CH⁶⁺ at a bond length of 0.8, 3sσ state: a lower bound for an excited state, by cutting at its nodes

An electron moves around two fixed nuclei on the z axis: A, of charge 6, at z = −0.4, and B, of charge 1, at z = 0.4. Its distances are a from A and b from B. In atomic units, without the constant Coulomb energy between A and B,
  H = −∇²/2 + V, with V = −6/a − 1/b.
Use the prolate spheroidal coordinates λ = 5(a + b)/4 and μ = 5(a − b)/4, and let p = λ² − μ², so that λ ≥ 1, −1 ≤ μ ≤ 1 and V = 25μ/(2p) − 35λ/(2p). The eigenfunctions with angular momentum 0 about the axis can be taken to be a function of λ times a function of μ. E is the energy of the one with two nodes in λ and no nodes in μ, named here by its united-atom limit. Numerically, E ≈ −2.43664 (computed). The task is to prove E ≥ −2.44 without a basis set.

On functions of λ and μ, 0.32p(H + 2.44) acts as the sum of
  L = −(λ² − 1)∂²/∂λ² − 2λ∂/∂λ + 0.7808λ² − 5.6λ and
  M = −(1 − μ²)∂²/∂μ² + 2μ∂/∂μ + 4μ − 0.7808μ².
Let F be L's eigenvalue with two nodes, and G be M's with no nodes. If −2.44 is replaced by a higher energy, F + G falls, because p > 0, and it vanishes at E. So the claim is that F + G ≥ 0. Numerically F ≈ 2.1307 and G ≈ −2.1169, so the two lower bounds can afford to lose 0.0138 between them.

To bound an eigenvalue with n nodes, cut the range at any n points. Vanishing there is n conditions, so by the min–max principle the eigenvalue is at least the lowest of the pieces' own lowest eigenvalues, for functions that vanish at the cuts. Nothing is lost if the cuts are at the true nodes. By Barta's inequality, a piece's lowest eigenvalue is at least the infimum of w = Lφ/φ, or Mφ/φ, for any smooth φ that is positive inside it. Take φ to be exp(−S) times a factor that vanishes at the cuts, with separate coefficients in S on each piece. Each round works on one variable, and first tries moving its cuts, if any are free to move. If there are none, or that wins back too little of the loss, it adds a term instead. The terms to try are drawn at random from a short list, with some constants sized from the computed mean of λ on its outermost piece. They are judged by the total over the pieces, since moving the cuts can share out a gain. Optimized values are only computed. The losses come from the printed numbers, as does the final percentage, which is rounded up.

A hydrogen-like 3s orbital with this energy has its radial nodes at r ≈ 0.287 and 1.07. At that distance from the axis in the midplane, λ = √(1 + 6.25r²), so first cut at λ = 1.2 and 2.9. With only λ in S, some piece has no bound (computed), so include ln(λ) too.
On 1 ≤ λ ≤ 1.2, with φ = (1.2 − λ) exp(−αλ − β ln(λ)),
  w = −β(λ² − 1)/λ² + 2β + (2α − 5.6)λ + 0.7808λ² − 2β(λ² − 1)/(λ(1.2 − λ)) − 2α(λ² − 1)/(1.2 − λ) + 2λ/(1.2 − λ) − (β/λ + α)²(λ² − 1).
The best choice is α ≈ 3.37 and β ≈ −0.830, for which inf w ≈ 10.3.
On 1.2 ≤ λ ≤ 2.9, with φ = (2.9 − λ)(λ − 1.2) exp(−αλ − β ln(λ)),
  w = −β(λ² − 1)/λ² + 2β + (2α − 5.6)λ + 0.7808λ² + 2β(4.1 − 2λ)(λ² − 1)/(λ(2.9 − λ)(λ − 1.2)) − (2 + 8.2λ − 6λ²)/((2.9 − λ)(λ − 1.2)) + 2α(4.1 − 2λ)(λ² − 1)/((2.9 − λ)(λ − 1.2)) − (β/λ + α)²(λ² − 1).
The best choice is α ≈ −0.489 and β ≈ 3.16, for which inf w ≈ −1.0.
On λ ≥ 2.9, with φ = (λ − 2.9) exp(−αλ − β ln(λ)),
  w = −β(λ² − 1)/λ² + 2β + (2α − 5.6)λ + 0.7808λ² + 2β(λ² − 1)/(λ(λ − 2.9)) + 2α(λ² − 1)/(λ − 2.9) − 2λ/(λ − 2.9) − (β/λ + α)²(λ² − 1).
The best choice is α ≈ 0.883 and β ≈ −1.24, for which inf w ≈ −0.9.

μ needs no cut.
On −1 ≤ μ ≤ 1, with φ = exp(−αμ),
  w = −α²(1 − μ²) + (4 − 2α)μ − 0.7808μ².
The best choice is α ≈ 1.33, for which inf w ≈ −2.223.

Round 1. The bounds lose 3.1 on F and 0.11 on G, so work on F. The lowest piece is 1.2 ≤ λ ≤ 2.9. A piece's level rises as it shrinks, so adjust the cuts numerically, towards equal bounds. Rounded, the new cuts are at λ = 1.454 and 3.42, and inf w on the pieces is 1.958, 1.959 and 1.962.

Round 2. The bounds lose 0.17 on F and 0.11 on G, so work on F. An attempt to move the cuts gains little. The piece whose bound is furthest below its own computed level is λ ≥ 3.42, where the best S is about 0.8836λ − 1.5 ln(λ), for which w is 32.68, 2.86, 1.99, 3.55 and 7.56 at λ = 3.5, 4.3, 5.7, 9.2 and 16.2. Try another term in S:
  term | inf w on each piece
  1/λ | 1.967, 1.965, 2.440
  λ² | 1.968, 1.963, 1.962
  1/(5 + λ) | 1.968, 1.964, 1.975
On the unbounded piece, λ² or λ³ would send w to −∞, so neither is ever used there, and the last entry in such a row is just the old bound.
Keep 1/λ, which has the highest total, so that S = αλ + β ln(λ) + γ/λ.

Round 3. The bounds lose 0.17 on F and 0.11 on G, so work on F. The lowest piece is 1.454 ≤ λ ≤ 3.42. A piece's level rises as it shrinks, so adjust the cuts numerically, towards equal bounds. Rounded, the new cuts are at λ = 1.4438 and 3.3718, and inf w on the pieces is 2.1222, 2.1226 and 2.1226.

Round 4. The bounds lose 0.0085 on F and 0.11 on G, so work on G. The best S is about 1.32μ, for which w is −2.19, −2.18, −1.74, −1.04 and −0.04 at μ = −0.9, −0.5, 0, 0.4 and 0.8. Try another term in S:
  term | inf w
  μ⁴ | −2.1835
  μ⁶ | −2.1998
  1/(2 − μ) | −2.1433
  1/(2 + μ) | −2.1786
  μ² | −2.1425
Keep μ², so that S = αμ + βμ².

Round 5. The bounds lose 0.0085 on F and 0.026 on G, so work on G. The best S is about 1.4932μ + 0.087μ², for which w is −2.133, −2.142, −2.056, −1.681 and −0.808 at μ = −0.9, −0.5, 0, 0.4 and 0.8. Try another term in S:
  term | inf w
  1/(2 + μ) | −2.1306
  μ⁶ | −2.1333
  μ³ | −2.1237
  ln(1 + μ²) | −2.1245
  μ⁴ | −2.1288
Keep μ³, so that S = αμ + βμ² + γμ³.

Round 6. The bounds lose 0.0085 on F and 0.0068 on G, so work on F. An attempt to move the cuts gains little. The piece whose bound is furthest below its own computed level is λ ≥ 3.3718, where the best S is about 0.852092λ − 0.699 ln(λ) + 3.45/λ, for which w is 3.9323, 2.1333, 2.1356, 2.2504 and 5.4403 at λ = 3.5, 4.2, 5.6, 9.2 and 16.2. Try another term in S:
  term | inf w on each piece
  1/(5 + λ) | 2.1235, 2.1229, 2.1242
  ln(5 + λ) | 2.1235, 2.1229, 2.1312
  ln(1 + λ) | 2.1235, 2.1229, 2.1365
  1/(1 + λ) | 2.1235, 2.1229, 2.1351
  λ³ | 2.1236, 2.1228, 2.1226
Keep ln(1 + λ), which has the highest total, so that S = αλ + β ln(λ) + γ/λ + δ ln(1 + λ).

Round 7. The bounds lose 0.0078 on F and 0.0068 on G, so work on F. The lowest piece is 1.4438 ≤ λ ≤ 3.3718. A piece's level rises as it shrinks, so adjust the cuts numerically, towards equal bounds. Rounded, the new cuts are at λ = 1.4435 and 3.3704, and inf w on the pieces is 2.1281, 2.1274 and 2.1274.

The bounds are now about 2.1274 and −2.1237, whose sum is safely positive. So it is enough to prove F ≥ 2.126 and G ≥ −2.126. On each piece, try subsets of the terms, and keep the fewest that leave room for rounding. Round their coefficients one at a time, optimizing the rest again. With these rounded coefficients, each piece's inequality is one for a polynomial on an interval, and is proved by Bernstein subdivision:
  1 ≤ λ ≤ 1.4435: φ = (1.4435 − λ) exp(−S) with S = 2.179λ + 0.54 ln(λ) − 3 ln(1 + λ) gives w ≥ 2.126
  1.4435 ≤ λ ≤ 3.3704: φ = (3.3704 − λ)(λ − 1.4435) exp(−S) with S = 0.88389λ − 0.173 ln(1 + λ) gives w ≥ 2.126
  λ ≥ 3.3704: φ = (λ − 3.3704) exp(−S) with S = 0.8836λ + 7.745 ln(λ) + 8.96/λ − 9 ln(1 + λ) gives w ≥ 2.126
  −1 ≤ μ ≤ 1: φ = exp(−S) with S = 1.56μ + 0.16μ² + 0.03μ³ gives w ≥ −2.126
Hence F + G ≥ 0, and E ≥ −2.44, which is within 0.14% of the computed E.